40 particles with the Yukawa repulsion exp(−5r)/r in a periodic 3D cell

40 identical classical particles lie in a periodic cell of volume 40, which is a cube. They and their images interact by v(r) = exp(−5r)/r. Enclose e₀, the least value of the energy per particle e.

Bounds are rounded outwards (lower ones down, upper ones up). Gaps come from the printed bounds.

The edges are 3.42, 3.42, 3.42, and the wave exp(2πik·x) with indices (n₁ n₂ n₃) has k² = q/11.696, where q = n₁² + n₂² + n₃². Take Ewald's split v = s + w with s = ∫ exp(−τr²) exp(−6.25/τ) dτ/√(πτ) over τ > π, and let a hat denote the Fourier transform. Then e = b + ½ Σ s(r) + ½ Σ m ŵ(k). The first sum is over a particle's partners and images, averaged over particles, and the second over k ≠ 0, with m = |Σ exp(2πik·x)|²/1600. The constant is b = [ŵ(0) − w(0)]/2 = 0.012788. Both sums are nonnegative, so e₀ ≥ 0.01278.

A Bravais lattice fits if its reciprocal basis has integer indices with determinant ±40. The best found are:
basis | q | first three r (partners) | ½ Σ s | ½ Σ m ŵ | e, at most
(1 2 3) (1 −2 3) (3 2 −1) | 14, 14, 14 | 1.081 (4), 1.147 (8), 1.529 (4) | 0.00525 | 0.00269 | 0.02073
(0 3 2) (3 2 0) (1 −3 2) | 13, 13, 14 | 0.986 (2), 1.071 (2), 1.125 (2) | 0.00617 | 0.00294 | 0.02190
(1 −1 −3) (3 −2 1) (3 2 1) | 11, 14, 14 | 1.047 (4), 1.081 (4), 1.297 (4) | 0.006224 | 0.003102 | 0.02212
(2 −2 −2) (2 2 −2) (1 0 4) | 12, 12, 17 | 0.967 (2), 1.108 (4), 1.209 (4) | 0.006461 | 0.003063 | 0.02232
None of 304 numerical descents beats the first.

Following Delsarte and Yudin, move a function g(x) = Σ g_k cos(2πk·x)/40 from the first sum to the second. Both stay nonnegative if g lies below s summed over images and g_k ≥ −ŵ(k), and the bound rises by [g₀ − g(0)]/2. Linear programs find g, and Taylor bounds on boxes prove the inequality. Gaps are relative to the 0.00794 between b and the upper bound. Unused waves have g_k = 0, so their ½ Σ m ŵ is dropped, which is listed for the best trial on the same scale. The relaxed (dual) optimum can give an unused wave an impossible m ≤ −0.002, and the first with k² < 5.5 is named.
q up to | waves | lower bound | gap | dropped | violated | seconds
4 | 32 | 0.01334 | 93% | 34% | m(2 1 0) = −0.35 | 0.1
8 | 92 | 0.01615 | 58% | 34% | m(2 2 1) = −0.22 | 0.4
14 | 250 | 0.01858 | 27% | 5.9% | m(3 3 1) = −0.072 | 0.5
27 | 618 | 0.02022 | 6.4% | under 0.1% | m(4 3 2) = −0.082 | 1.3
42 | 1188 | 0.02035 | 4.8% | under 0.1% | m(6 3 0) = −0.022 | 7.1
57 | 1838 | 0.02036 | 4.7% | under 0.1% | m(6 5 1) = −0.0025 | 12
So 0.02036 ≤ e₀ ≤ 0.02073.

Some waves of the best certificate, with m averaged over those related by symmetry (uncertified; 0 means zero within the solvers' tolerance):
indices | number | q | k | ŵ | ŵ + g_k | m, relaxed | m, trial
(1 0 0) | 6 | 1 | 0.292 | 0.0463 | 0.0640 | 0 | 0
(1 1 0) | 12 | 2 | 0.414 | 0.0316 | 0.0439 | 0 | 0
(1 1 1) | 8 | 3 | 0.506 | 0.0219 | 0.0299 | 0 | 0
(2 1 0) | 24 | 5 | 0.654 | 0.0107 | 0.0137 | 0 | 0
(2 1 1) | 24 | 6 | 0.716 | 0.00758 | 0.00897 | 0 | 0
(2 2 0) | 12 | 8 | 0.827 | 0.00385 | 0.00362 | 0 | 0
(2 2 1) | 24 | 9 | 0.877 | 0.00277 | 0.00215 | 0 | 0
(3 0 0) | 6 | 9 | 0.877 | 0.00277 | 0.00220 | 0 | 0
(3 1 0) | 24 | 10 | 0.925 | 0.00199 | 0.00121 | 0 | 0
(3 1 1) | 24 | 11 | 0.970 | 0.00144 | 0.00060 | 0 | 0
(2 2 2) | 8 | 12 | 1.013 | 0.00104 | 0.00025 | 0 | 0
(3 2 0) | 24 | 13 | 1.054 | 0.000760 | 7.0×10⁻⁵ | 0 | 0
(3 2 1) | 48 | 14 | 1.094 | 0.000554 | 0 | 0.14 | 0.17
(4 0 0) | 6 | 16 | 1.170 | 0.000296 | 0 | 0.15 | 0.33
(3 2 2) | 24 | 17 | 1.206 | 0.000217 | 0 | 0.082 | 0
(4 1 0) | 24 | 17 | 1.206 | 0.000217 | 0 | 0.12 | 0
(3 3 0) | 12 | 18 | 1.241 | 0.000159 | 0 | 0.13 | 0
(4 1 1) | 24 | 18 | 1.241 | 0.000159 | 2.9×10⁻⁵ | 0 | 0
(3 3 1) | 24 | 19 | 1.275 | 0.000117 | 4.1×10⁻⁵ | 0 | 0
(4 2 0) | 24 | 20 | 1.308 | 8.63×10⁻⁵ | 3.9×10⁻⁵ | 0 | 0.17
Over all waves, and from unrounded values, the trial's ½ Σ (ŵ + g_k) m is 30% of the gap, with 22% from (4 2 0), and its pairs' s − g is the rest.

The infinite fcc crystal has e = 0.02063. That lies within the enclosure, so no frustration is proved.